Boundary terms in a cluster bound for the extended Hubbard model of poly(1,4-fulvenylene ethynylene)

An infinite chain of C8H4 units is modelled by one π orbital on each of the sites A, B, C, D, E, F, G, L (carbon). Each cell's bonds, with the far end's cell offset in brackets, are of six types:
  α: G–L, with t = 3
  β: A–B, C–D, with t = 2.6
  γ: E–F, with t = 2.6
  δ: A–E, D–E, with t = 2.2
  ζ: B–C, with t = 2.2
  θ: D–G, L–A(1), with t = 2.2
Coordination numbers are 3 for A, D and E, 2 for B, C, G and L, and 1 for F.

  H = Σ_bonds [−t T_ij + V q_i q_j] + Σ_sites (U/2) q_i²,

with T_ij = Σ_σ (c†_iσ c_jσ + h.c.) and q_i = n_i − 1. Here V = 2 and U = 8. Energies are in eV. There is n = 1 electron per site, and e is the ground-state energy per site.

Take the clusters I = B0 C0 D0 E0 G0 L0 and II = A0 B0 C0 D0 E0 F0, with sites numbered 1 to 6 in that order. Sites are named by position, so B1 is site B of cell 1. Which equalities between the means of equivalent operators raise their lower bound on e most, once the weights of H's own terms are optimized?

Bounds are rounded outwards (lower ones down, upper ones up). Gaps and percentages come from the printed numbers.

Averaging a ground state over the lattice's symmetries keeps its energy and gives equivalent terms equal means. The equivalent sites are A ~ D, B ~ C and G ~ L. So if a cluster operator h has the same total coefficient, for each type of term, as one cell of H − μ Σ q_i, then 8e = ⟨h⟩, which is at least the lowest level λ of h over all sectors of particle number and Sᶻ. Each bound has its own best μ, and a cluster's means refer to a mixture of the lowest states of h with the right density. Cluster I has the bonds α 56, β 23, δ 34, ζ 12, θ 35. Cluster II has the bonds β 12 34, γ 56, δ 15 45, ζ 23. Equal weights on all their symmetric copies give
  h on I = −3 T_56 − 2.6 T_23 − 2.2 T_34 − (22/15) T_12 − 4.4 T_35 + 4(q_3² + q_5² + q_6²) + (8/3)(q_1² + q_2² + q_4²) + 2(q_2 q_3 + q_3 q_4 + q_5 q_6) + (4/3) q_1 q_2 + 4 q_3 q_5 − μ[(q_3 + q_5 + q_6) + (2/3)(q_1 + q_2 + q_4)],
  h on II = −1.3(T_12 + T_34) − 2.6 T_56 − 1.1(T_15 + T_45) − (11/15) T_23 + 2(q_1² + q_4²) + (4/3)(q_2² + q_3² + q_5²) + 4 q_6² + (q_1 q_2 + q_1 q_5 + q_3 q_4 + q_4 q_5) + 2 q_5 q_6 + (2/3) q_2 q_3 − μ[0.5(q_1 + q_4) + (1/3)(q_2 + q_3 + q_5) + q_6],
and, adding the two λ, e ≥ −2.4888 at μ ≈ 0.12. The largest sector has 400 states. Some of the means that should agree are (uncertified)
  q_3² in I 0.414, q_1² in II 0.317;
  q_1² in I 0.213, q_2² in I 0.294, q_2² in II 0.321;
  q_4² in I 0.200, q_5² in II 0.378;
  q_5² in I 0.391, q_6² in I 0.239;
  T_23 in I 0.813, T_12 in II 1.750;
  q_2 q_3 in I −0.097, q_1 q_2 in II −0.277;
  T_34 in I 1.105, T_15 in II 0.430;
  q_3 q_4 in I −0.130, q_1 q_5 in II −0.042;
  T_12 in I 1.464, T_23 in II 0.425;
  q_1 q_2 in I −0.184, q_2 q_3 in II −0.040.
The optimized weights, at μ = 0.3, round to
  h on I = −3 T_56 − 3.81 T_23 − 0.94 T_34 − 1.12 T_12 − 4.4 T_35 + 7.21 q_3² + 0.62 q_1² + 4.43 q_2² + 0.01 q_4² + 6.79 q_5² + 1.21 q_6² + 2 q_5 q_6 + 3.08 q_2 q_3 + 1.66 q_3 q_4 + 1.33 q_1 q_2 + 4 q_3 q_5 − q_3 − 0.17 q_1 − 0.47 q_2 − 0.24 q_4 − 0.4 q_5 − 0.2 q_6.
  h on II = −1.39(T_12 + T_34)/2 − 2.6 T_56 − 3.46(T_15 + T_45)/2 − 1.08 T_23 + 0.79(q_1² + q_4²)/2 + 2.95(q_2² + q_3²)/2 + 3.99 q_5² + 4 q_6² + 0.92(q_1 q_2 + q_3 q_4)/2 + 2 q_5 q_6 + 2.34(q_1 q_5 + q_4 q_5)/2 + 0.67 q_2 q_3 + 0.4(q_1 + q_4)/2 + 0.04(q_2 + q_3)/2 − 0.06 q_5 − 0.3 q_6.
With 0, 1, 2, … electrons the lowest levels are about 34.82, 13.89, 0.03, −6.28, −9.68, −10.59, −10.992, −10.994, −10.50, −7.68, −2.19, 10.51, 29.86 on I; 17.58, 6.95, 0.46, −3.27, −5.67, −6.25, −6.557, −6.42, −5.24, −2.74, 1.07, 7.31, 17.74 on II. The proved minima give e ≥ [−10.9941 − 6.5566]/8 ≥ −2.1939. A separate certificate, not shown, has less rounded coefficients, and its own minima over all particle numbers give −2.1932.

Upper bounds come from trial states. Uncorrelated sites, filled at random so as to minimize just the on-site terms, have energy 0. A Hartree–Fock state (local spins up to 0.26, hardly any net spin) gives e ≤ −1.7293. Matrix-product states of bond dimension 16, 40 and 100 give e ≤ −1.9673, −1.9946 and −1.9971. A gap is the distance from a lower bound to −1.9971, relative to the energy 1.9971 gained over the uncorrelated sites.

If operators O₁ and O₂ are equivalent in the lattice, a multiple of O₁ − O₂ may be added to h, and the best one forces ⟨O₁⟩ = ⟨O₂⟩. Below, operators are averaged over the permutations generated by (1 4)(2 3) in II. We write S_i for the spin at i, P_ij = c†_i↑ c†_i↓ c_j↓ c_j↑ + h.c., X_ij = Σ_σ (c†_iσ c_jσ + h.c.)(n_i,−σ − ½), Y_ij = Σ_σ (c†_iσ c_jσ + h.c.)(n_i,−σ − n_j,−σ)² and S_ij = ½ c†_i σ c_j + h.c. (σ being the Pauli matrices). For the five types of operator whose means disagree most, among simple ones on up to three orbitals, imposing just the most violated relation gives
  T_25 in II − T_14 in I, with mean 1.552: e ≥ −2.1269;
  Y_25 in II − Y_14 in I, with mean 1.329: e ≥ −2.1432;
  q_1² T_35 in II − q_3² T_14 in I, with mean 0.553: e ≥ −2.1332;
  q_2² T_35 in II − q_2² T_14 in I, with mean 0.499: e ≥ −2.1337;
  S_2·S_4 in I − S_1·S_4 in I, with mean 0.433: e ≥ −2.1623.
Each step below makes such trials and keeps the best, reoptimizing all coefficients. An arrow is a translation, and ~ another symmetry.
step | O₁ | O₂ | their sites | ⟨O₁⟩, ⟨O₂⟩ before | both after | lower bound | its rise as a share of the starting gap
1 | T_25 in II | T_14 in I | B0 E0 → B0 E0 | 0.043, −1.509 | −0.085 | −2.1269 | 34%
2 | S_2·S_4 in I | S_1·S_4 in I | C0 E0 ~ B0 E0 | 0.068, −0.320 | 0.032 | −2.1184 | 4.3%
3 | q_2 q_5 in II | q_1 q_4 in I | B0 E0 → B0 E0 | 0.011, −0.151 | 0.006 | −2.1133 | 2.6%
4 | S_1·S_25 in II | S_3·S_24 in I | A0 B0 E0 ~ D0 C0 E0 | −0.138, −0.198 | −0.167 | −2.1102 | 1.6%
5 | T_24 in I | T_14 in I | C0 E0 ~ B0 E0 | −0.013, −0.101 | −0.072 | −2.1092 | 0.5%
6 | T_13 in I | T_13 in II | B0 D0 ~ A0 C0 | 0.007, −0.100 | −0.035 | −2.1066 | 1.3%
7 | P_14 in I | P_24 in I | B0 E0 ~ C0 E0 | 0.046, −0.009 | −0.009 | −2.1060 | 0.3%
8 | S_1·S_3 in I | S_1·S_3 in II | B0 D0 ~ A0 C0 | 0.056, 0.017 | 0.053 | −2.1052 | 0.4%
9 | X_13 in I | X_24 in II | B0 D0 → B0 D0 | 0.084, 0.042 | 0.070 | −2.1048 | 0.2%
10 | q_1² q_4² in I | q_2² q_4² in I | B0 E0 ~ C0 E0 | 0.156, 0.097 | 0.098 | −2.1045 | 0.2%
11 | X_42 in I | X_41 in I | E0 C0 ~ E0 B0 | 0.095, −0.067 | 0.094 | −2.1044 | 0.1%
12 | X_41 in I | X_52 in II | E0 B0 → E0 B0 | 0.094, 0.046 | 0.054 | −2.1032 | 0.6%

At step 4 the largest mismatch, 0.102 between Y_24 in I and Y_14 in I, would have gained 0.0001, against 0.0031 for the one kept.

Optimizing the weights of H's terms imposes 16 relations and gives −2.1932. Whole families, with R_kij = c†_k↑ c†_k↓ (c_i↓ c_j↑ + c_j↓ c_i↑) + h.c., add to that:
family | more relations | lower bound | share of that gap closed
+ T_ij | 3 | −2.1231 | 36%
+ q_k² T_ij | 12 | −2.1248 | 35%
+ S_k·S_ij | 12 | −2.1305 | 32%
+ Y_ij | 6 | −2.1400 | 27%
+ q_k T_ij | 12 | −2.1480 | 23%
+ R_kij | 12 | −2.1526 | 21%
+ q_k² S_i·S_j | 12 | −2.1544 | 20%
+ S_i·S_j | 6 | −2.1586 | 18%
+ q_i q_j | 3 | −2.1734 | 10%
+ q_i² q_j² | 6 | −2.1769 | 8.3%
+ P_ij | 6 | −2.1778 | 7.9%
+ X_ij | 13 | −2.1861 | 3.6%
+ q_k S_i·S_j | 12 | −2.1897 | 1.8%
+ q_i q_j² | 13 | −2.1921 | 0.6%
+ q_k q_i q_j | 4 | −2.1924 | 0.4%
+ the families on up to two orbitals together | 56 | −2.1021 | 46%
+ the families on up to three orbitals together | 132 | −2.0960 | 50%
The first eight families' largest mismatches at the optimized weights are T_25 in II 0.043 against T_14 in I −1.509; q_1² T_35 in II 0.022 against q_3² T_14 in I −0.531; S_1·S_24 in I 0.336 against S_2·S_35 in II −0.024; Y_25 in II 0.016 against Y_14 in I −1.313; q_1 T_24 in I 0.274 against q_2 T_35 in II 0.003; R_235 in II 0.015 against R_124 in I −0.319; q_1² S_3·S_5 in II 0.008 against q_3² S_1·S_4 in I −0.124; S_2·S_4 in I 0.058 against S_1·S_4 in I −0.375.
The last row took 19 s from a warm start, and the twelve chosen relations reach 93% of its gain over their starting point.

The gap 0.0989 of the best bound splits among the terms of H by the difference of their uncertified means:
term | coefficient per site | mean in the bound | in the best trial state | part of the gap
q_i² on A and D | 1 | 0.3499 | 0.3263 | −0.0236
q_i² on B and C | 1 | 0.3096 | 0.3025 | −0.0071
q_i² on E | 0.5 | 0.3312 | 0.3194 | −0.0059
q_i² on F | 0.5 | 0.2606 | 0.2623 | 0.0009
q_i² on G and L | 1 | 0.3410 | 0.3169 | −0.0241
T_ij on α bonds | −0.375 | 1.5216 | 1.6148 | −0.0350
q_i q_j on α bonds | 0.25 | −0.2249 | −0.2372 | −0.0031
T_ij on β bonds | −0.65 | 1.2942 | 1.4888 | −0.1265
q_i q_j on β bonds | 0.5 | −0.1694 | −0.2006 | −0.0156
T_ij on γ bonds | −0.325 | 1.5534 | 1.5940 | −0.0132
q_i q_j on γ bonds | 0.25 | −0.2121 | −0.2187 | −0.0017
T_ij on δ bonds | −0.55 | 0.6313 | 0.5636 | 0.0372
q_i q_j on δ bonds | 0.5 | −0.0673 | −0.0567 | 0.0053
T_ij on ζ bonds | −0.275 | 0.9864 | 0.6958 | 0.0799
q_i q_j on ζ bonds | 0.25 | −0.1174 | −0.0730 | 0.0111
T_ij on θ bonds | −0.55 | 0.9829 | 0.6327 | 0.1926
q_i q_j on θ bonds | 0.5 | −0.1192 | −0.0644 | 0.0274
These approximate parts add up to 0.0986.

Result: −2.0960 ≤ e ≤ −1.9971 eV, a gap of 5.0%. The lower bound comes from adding the families on up to three orbitals together, by a separate certificate that is not shown. The best mean-field energy found, −1.7293, is too high by 0.2678 to 0.3667.